Bound states of a waveguide link with two leads

· · A · · · · ·
· B C · · · · ·
· · D E · · · ·
· · F G H I J K
· · L M · · · ·
N O P · · · · ·
↓ · Q R S T · ·
· · · · · ↓ · ·

A to T are unit squares. Each arrow continues its row or column to infinity. With hard walls, bound the eigenvalues λₙ of −∇² below the continuum.

Bounds are rounded outwards (lower ones down, upper ones up). Gaps and binding energies come from the printed numbers.

The leads are 1 wide, so the continuum's edge is π² = 9.869604. Cutting off the leads and separating these pieces, with Neumann conditions on all sides that aren't entirely wall, can only lower any level that lies below the edge:

piece | size | hard on | levels/π²
A | 1×1 | left, right, top | too high: 1 + (1/2)² = 5/4
BC, DE, LM | 2×1 | left, right | (1/2)² + 0 = 1/4; too high: 1 + 0 = 1
FG | 2×1 | left | (1/4)² + 0 = 1/16; (3/4)² + 0 = 9/16; too high: (1/4)² + 1 = 17/16
HIJK | 4×1 | right, bottom, top | too high: (1/8)² + 1 = 65/64
N | 1×1 | left, top | (1/2)² + (1/2)² = 1/2; too high: (1/2)² + (3/2)² = 5/2
O | 1×1 | bottom, top | too high: 0 + 1 = 1
P | 1×1 | right | (1/2)² + 0 = 1/4; too high: (1/2)² + 1 = 5/4
Q | 1×1 | left, bottom | (1/2)² + (1/2)² = 1/2; too high: (1/2)² + (3/2)² = 5/2
RS | 2×1 | bottom, top | too high: 0 + 1 = 1
T | 1×1 | right, top | (1/2)² + (1/2)² = 1/2; too high: (1/2)² + (3/2)² = 5/2

With nine values below 1, at most nine levels lie there. Hard walls around DEFGLM (2×3, with 13/36 and 25/36) prove at least two.

Cut each lead off. A hard wall at the cut raises the levels. A Robin wall with the coefficient κ = √(t − ε), where t is that lead's threshold, can only lower any level that lies below the energy ε. With ε at the edge, finite elements (Lehmann–Goerisch from below, Ritz from above) bracket the count:

lead kept, in widths | Robin levels ≥ | hard levels ≤ | count | time
0 | 3.164, 6.067, 7.482, 8.126, 8.228, 8.534, 9.030, 10.38 | 3.165, 6.070, 7.561, 8.231, 9.022, 10.16 | 5 to 7 | 0.6 s
1/2 | 3.164, 6.068, 7.536, 8.206, 8.883, 8.986, 9.103, 10.36 | 3.165, 6.070, 7.548, 8.221, 9.019, 9.653, 10.06 | 6 to 7 | 0.6 s
3/2 | 3.164, 6.068, 7.541, 8.213, 9.008, 9.111, 9.290, 10.32 | 3.165, 6.069, 7.543, 8.216, 9.014, 9.236, 9.465, 10.41 | 7 | 0.6 s

Putting ε at each level gives the lower bounds below, and trial tails that decay at the rate κ give the upper ones. Binding is the edge minus the upper bound.

n | κ | lower | upper | binding/edge | gap/binding
1 | 2.589 | 3.16465 | 3.16467 | 67.9% | 0.00030%
2 | 1.949 | 6.06877 | 6.06886 | 38.5% | 0.0024%
3 | 1.525 | 7.54175 | 7.54240 | 23.6% | 0.028%
4 | 1.286 | 8.21462 | 8.21508 | 16.8% | 0.028%
5 | 0.9262 | 9.01127 | 9.01148 | 8.69% | 0.024%
6 | 0.8385 | 9.16601 | 9.16624 | 7.13% | 0.033%
7 | 0.7129 | 9.36081 | 9.36113 | 5.15% | 0.063%

So exactly seven levels lie below the edge. The maps give the trial probabilities in percent (uncertified), with the sign of ψ, or ± where both signs matter.

n = 1, with under 1% in the leads:
 ·  · <1  ·  ·  ·  ·  ·
 · <1 <1  ·  ·  ·  ·  ·
 ·  · 10 10  ·  ·  ·  ·
 ·  · 25 34  1 <1 <1 <1
 ·  · 10 10  ·  ·  ·  ·
<1 <1 <1  ·  ·  ·  ·  ·
 ·  · <1 <1 <1 <1  ·  ·

n = 2, with under 1% in the leads:
  ·   ·  <1   ·   ·   ·   ·   ·
  ·  −1  −5   ·   ·   ·   ·   ·
  ·   · −23 −14   ·   ·   ·   ·
  ·   ·  ±7  ±6  <1  <1  <1  <1
  ·   · +23 +14   ·   ·   ·   ·
 <1  +1  +5   ·   ·   ·   ·   ·
  ·   ·  +1  <1  <1  <1   ·   ·

n = 3, with under 1% in the leads:
  ·   ·  +1   ·   ·   ·   ·   ·
  ·  +2 +12   ·   ·   ·   ·   ·
  ·   ·  +8  ±1   ·   ·   ·   ·
  ·   ·  ±1  −7  −1  <1  <1  <1
  ·   ·  +6  ±1   ·   ·   ·   ·
 +1  +9 +36   ·   ·   ·   ·   ·
  ·   · +12  +2  <1  <1   ·   ·

n = 4, with 1% in the leads:
  ·   ·  +5   ·   ·   ·   ·   ·
  ·  +8 +37   ·   ·   ·   ·   ·
  ·   ·  ±4  −4   ·   ·   ·   ·
  ·   ·  ±2  −6  −1  <1  <1  <1
  ·   ·  +5  +3   ·   ·   ·   ·
 −1  −4 −10   ·   ·   ·   ·   ·
  ·   ·  −7  −2  <1  <1   ·   ·

n = 5, with 1% in the leads:
  ·   ·  +3   ·   ·   ·   ·   ·
  ·  +4 +13   ·   ·   ·   ·   ·
  ·   ·  −7  ±1   ·   ·   ·   ·
  ·   · −13 +26 +14  +2  <1  <1
  ·   ·  −6  +3   ·   ·   ·   ·
 +1  <1  ±1   ·   ·   ·   ·   ·
  ·   ·  +2  +1  +1  +1   ·   ·

n = 6, with 27% in the leads (rounding makes the sum 99%):
  ·   ·  <1   ·   ·   ·   ·   ·
  ·  <1  <1   ·   ·   ·   ·   ·
  ·   ·  <1  <1   ·   ·   ·   ·
  ·   ·  <1  −1  <1  <1  <1  <1
  ·   ·  <1  <1   ·   ·   ·   ·
 −4  −2  <1   ·   ·   ·   ·   ·
  ·   ·  +1  +4 +20 +40   ·   ·

n = 7, with 34% in the leads:
  ·   ·  <1   ·   ·   ·   ·   ·
  ·  <1  <1   ·   ·   ·   ·   ·
  ·   ·  <1  <1   ·   ·   ·   ·
  ·   ·  +1  −1  <1  <1  <1  <1
  ·   ·  <1  <1   ·   ·   ·   ·
+39 +11  −2   ·   ·   ·   ·   ·
  ·   ·  −5  −1  +1  +5   ·   ·